Bounds on the magnetization curve of the spin-1/2 Heisenberg antiferromagnet on a modulated body-centred cubic lattice, J = (1/4, 1)

Spins 1/2 sit on an infinite body-centred cubic lattice with a periodic pattern of couplings. Its 3D cell has one site (A), and A(0,0,1) is A shifted by (0,0,1) cells. Each cell's four bonds form two symmetry classes:
class 1, J₁ = 1/4: A–A(0,0,1) (making chains)
class 2, J₂ = 1: A–A(1,0,0), A–A(0,1,0), A–A(1,1,1) (making a connected net)
H = Σ J Sᵢ·Sⱼ − h Σ Sᶻᵢ counts each bond once, with ħ = 1. Bound the ground-state energy per site e at every h ≥ 0, and the field h* at which all spins become polarized.

Decimal bounds and ranges are rounded outwards (lower ends down, upper ends up). Gaps and the trial energy's size come from the rounded bounds.

Let c₁, c₂ be the mean of ⟨S·S⟩ over each class, and m that of ⟨Sᶻ⟩. Then e = (1/4)c₁ + 3c₂ − hm. A piece with total spin T has Tᶻ ≤ T, so any rising line under its levels, plotted against T, is an operator inequality in Tᶻ. Averaged over the piece's symmetry copies, it holds for these means in any state. S₁, S₂, … are a piece's spins as listed, and a sum of spins shares its letter with its quantum number.

The bond A–A(0,0,1) has levels −3/4, 1/4 at T = 0, 1, so c₁ ≥ max[−3/4, 2m − 3/4].
The bond A–A(1,0,0) likewise gives c₂ ≥ max[−3/4, 2m − 3/4].
(a) On the six-arm star {A, A(1,0,0), A(−1,0,0), A(0,1,0), A(0,−1,0), A(1,1,1), A(−1,−1,−1)}, K = S₂+…+S₇ and T = S₁+K give S₁·K = (1/2)T(T+1) − (1/2)K(K+1) − 3/8. Its lowest level for each T is −1, −3/2, −2, 3/2 at T = 1/2, 3/2, 5/2, 7/2, and Tᶻ averages to 7m. So
  6c₂ ≥ max[−2, (49/2)m − 43/4].
(b) On the square {A, A(1,1,0), A(1,0,0), A(0,1,0)} (opposite corners first), K = S₁+S₂, L = S₃+S₄ and T = K+L give K·L = (1/2)T(T+1) − (1/2)L(L+1) − (1/2)K(K+1). Its lowest level for each T is −2, −1, 1 at T = 0, 1, 2, and Tᶻ averages to 4m. So
  4c₂ ≥ max[−2, 4m − 2, 8m − 3].

Minimizing e under these, with c₁ ≤ 1/4, c₂ ≤ 1/4 and |m| ≤ 1/2, gives a broken line:
h | optimal c₁, c₂ | optimal m | e ≥
0 to 1/2 | −3/4, −1/3 | 0 | −19/16
1/2 to 7/2 | −5/12, −1/3 | 1/6 | −53/48 − (1/6)h
7/2 to 13/2 | −1/4, −1/4 | 1/4 | −13/16 − (1/4)h
above 13/2 | 1/4, 1/4 | 1/2 | 13/16 − (1/2)h
As e is concave in h, and its slope is at least −1/2, only the corners need proof, each by a positive combination of the inequalities:
  h = 0: e = (1/4)c₁ + 3c₂ ≥ −3/16 − 1 = −19/16
  h = 1/2: e = (1/4)(c₁ − 2m) + 3c₂ ≥ −3/16 − 1 = −19/16
  h = 7/2: e = (1/4)(c₁ − 2m) + 3(c₂ − m) ≥ −3/16 − 3/2 = −27/16
  h = 13/2: e = (1/4)(c₁ − 2m) + 3(c₂ − 2m) ≥ −3/16 − 9/4 = −39/16

Trial states give upper bounds. In the cone state the spins have an azimuth advancing by 180°, 180° and 180° per cell along the axes, and one polar angle θ. So e ≤ −(13/16) sin²θ + (13/16) cos²θ − (1/2)h cos θ, which is least at cos θ = (2/13)h, up to 1.
State 1 has all spins up: c₁ = 1/4, c₂ = 1/4 and m = 1/2, so e ≤ 13/16 − (1/2)h.

The pieces are added one at a time below. Gaps are relative to 0.812, the size of the trial energy at h = 0. The last column is what the inequalities allow once e is at most the trial energy, before that is rounded.
h | e ≥ from bonds | with (a) | with (b) | e ≤ | gap | m over its saturated value
0 | −2.438 | −1.188 | −1.188 | −0.812 (cone) | 46% | ≤ 0.50
1 | −2.438 | −1.292 | −1.271 | −0.850 (cone) | 52% | ≤ 0.58
2 | −2.438 | −1.500 | −1.438 | −0.966 (cone) | 58% | ≤ 0.66
3 | −2.438 | −1.709 | −1.605 | −1.158 (cone) | 55% | ≤ 0.74
4 | −2.438 | −1.917 | −1.813 | −1.427 (cone) | 48% | 0.13 to 0.81
5 | −2.438 | −2.125 | −2.063 | −1.774 (cone) | 36% | 0.26 to 0.89
6 | −2.438 | −2.334 | −2.313 | −2.197 (cone) | 14% | 0.40 to 0.97

Above h = 13/2 the lower bound equals the polarized state's energy, so h* ≤ 13/2 = 6.5. The cone is lower than that state up to h = 13/2. So h* = 13/2 exactly.